The monomer–dimer gas on the rutile net with two types of bond

The infinite rutile net has sites A to F in each cell (r₁,r₂,r₃). With a bare letter meaning cell 0, the bonds of type 1 are the translates of A–D, A–D(0,0,−1), A–E, A–E(0,0,−1), B–F, B–F(0,0,−1), C–F and C–F(0,0,−1); those of type 2 are the translates of A–B(1,0,0), A–C(0,−1,0), D–F(1,−1,0) and E–F. Dimers cover bonds, no two sharing a site, with activity z on type 1 and 2z on type 2, where z = 1/4. Bound the pressure p = lim (ln Z)/N per site.

Bounds are rounded outwards (lower ones down, upper ones up). Gaps and percentages come from the printed numbers.

By Heilmann–Lieb the matching polynomial's roots are real, with squares x ≤ 4×7 = 28, as a path continues along bonds of total weight at most 7. So p is the mean of g(x) = ½ ln(1 + (1/4)x), whose derivatives alternate in sign. By Godsil, ⟨xᵏ⟩ counts closed walks of length 2k on the tree of self-avoiding paths, each outward step weighted by its activity over z.

From A or F, the paths of 1, 2, … steps weigh 8, 20, 132, 328, 2152, and the closed walks of 2, 4, … steps 8, 8² + 4×3 + 2×2×2 = 84, 8³ + 2×8×20 + 4×3² + 2×2×2² + 132 = 1016, then 13304 and 183088.
From B, C, D or E, the paths of 1, 2, … steps weigh 4, 26, 66, 432, 1076, and the closed walks of 2, 4, … steps 4, 4² + 2×7 + 2×6 = 42, 4³ + 2×4×26 + 2×7² + 2×6² + 66 = 508, then 6652 and 91544.
With two rings of 4 bonds per cell, of total weight 2, the mean first departs from that on the tree of all non-reversing paths at k = 4: 8872 − 8×2/6 = 26608/3.

For k = 0, 1, …, the moments mₖ = ⟨xᵏ⟩ begin 1, 16/3, 56, 2032/3, 26608/3, 366176/3, 1737728, 25356544. The means of (28 − x)xᵏ begin 68/3, 280/3, 2672/3, 10096, 378848/3, 5039744/3.

A Gauss, Radau or Lobatto rule replaces the spectrum by a few weighted nodes with the same moments up to order K, fixing none, one or both ends of x's range as nodes. The others are the roots of a polynomial that is orthogonal under the weight which vanishes at those ends. The rule integrates a Hermite interpolant of g, whose remainder has one sign, so rules with a node at 0 give lower bounds and the others upper bounds.
K = 1: Lobatto gives (17/21) g(0) + (4/21) g(28), so p ≥ 0.198.
   Gauss gives g(16/3), so p ≤ 0.424.
K = 2: Radau gives (31/63) g(0) + (32/63) g(21/2), so p ≥ 0.327.
   Radau gives (578/609) g(70/17) + (31/609) g(28) ≈ 0.336 + 0.053, so p ≤ 0.389.
K = 3: Lobatto gives (538/1169) g(0) + 0.5299 g(334/35) + (67/6783) g(28) ≈ 0 + 0.323 + 0.010, so p ≥ 0.333.
   Gauss, from the roots of 31x² − 426x + 536, gives 0.6406 g(1.401) + 0.3594 g(12.34) ≈ 0.0962 + 0.2529, so p ≤ 0.350.
K = 4: Radau, from the roots of 67x² − 1318x + 5330, gives 0.3851 g(0) + 0.3936 g(5.690) + 0.2213 g(13.98) ≈ 0 + 0.1741 + 0.1663, so p ≥ 0.3404.
   Radau, from the roots of 1614x² − 20491x + 20954, gives 0.6016 g(1.122) + 0.3955 g(11.57) + 0.002881 g(28) ≈ 0.0744 + 0.2688 + 0.0030, so p ≤ 0.3462.
K = 5: Lobatto, from the roots of 10477x² − 196468x + 741554, gives 0.3758 g(0) + 0.3757 g(5.237) + 0.24798 g(13.515) + 0.0005083 g(28) ≈ 0 + 0.1572 + 0.1831 + 0.0005, so p ≥ 0.3408.
   Gauss, from the roots of 3079x³ − 69100x² + 362174x − 147504, gives 0.4735 g(0.4442) + 0.35553 g(7.3764) + 0.17101 g(14.622) ≈ 0.02493 + 0.18581 + 0.13151, so p ≤ 0.3423.
K = 6: Radau, from the roots of 439x³ − 12625x² + 106184x − 241614, gives 0.3516 g(0) + 0.271591 g(3.67845) + 0.259173 g(9.77751) + 0.11764 g(15.303) ≈ 0 + 0.088555 + 0.160265 + 0.092581, so p ≥ 0.34140.
   Radau, from the roots of 418021x³ − 8980600x² + 44082476x − 14822796, gives 0.455381 g(0.362582) + 0.351299 g(6.85547) + 0.1931680 g(14.26556) + 0.0001519 g(28) ≈ 0.019757 + 0.175364 + 0.146684 + 0.000158, so p ≤ 0.34197.

Gaps are relative to the last row's midpoint, p ≈ 0.341, and some odd K are skipped.
K | p ≥ | p ≤ | gap/p
6 | 0.34140 | 0.34197 | 0.17%
7 | 0.34143 | 0.34157 | 0.041%
8 | 0.341486 | 0.341542 | 0.016%
10 | 0.3414942 | 0.3414998 | 0.0016%
12 | 0.34149500 | 0.34149557 | 0.00017%
These rules and 12 exact moments took 0.6 s. The Mayer series begins 2/3 − 7/8 + 127/72 − 1663/384 ≈ −2.775, with growing terms. Over a range of z, K = 8 gives:
z | p ≥ | p ≤
1/16 | 0.129378 | 0.129379
1/8 | 0.217741 | 0.217744
1/4 | 0.341486 | 0.341542
1/2 | 0.49885 | 0.49942
1 | 0.6833 | 0.6866
5/2 | 0.954 | 0.973

The covered share of the sites is ρ = ⟨zx/(1 + zx)⟩. Its derivatives in x alternate too, and the rules without the top node are Padé approximants. These are the first few.
ρ ≤ 16z/(3 + 16z) ≤ 0.5715
ρ ≥ 32z/(6 + 63z) ≥ 0.3678
ρ ≤ (496z + 1608z²)/(93 + 1278z + 1608z²) ≤ 0.4377
ρ ≥ (1072z + 9832z²)/(201 + 3954z + 15990z²) ≥ 0.4031
ρ ≤ (49264z + 588328z² + 442512z³)/(9237 + 207300z + 1086522z² + 442512z³) ≤ 0.4122
K = 12 gives 0.4078525 ≤ ρ ≤ 0.4078587. The Bethe approximation, which ignores rings, gives p ≈ 0.341481, and that lies 0.0041% of p below the lower bound.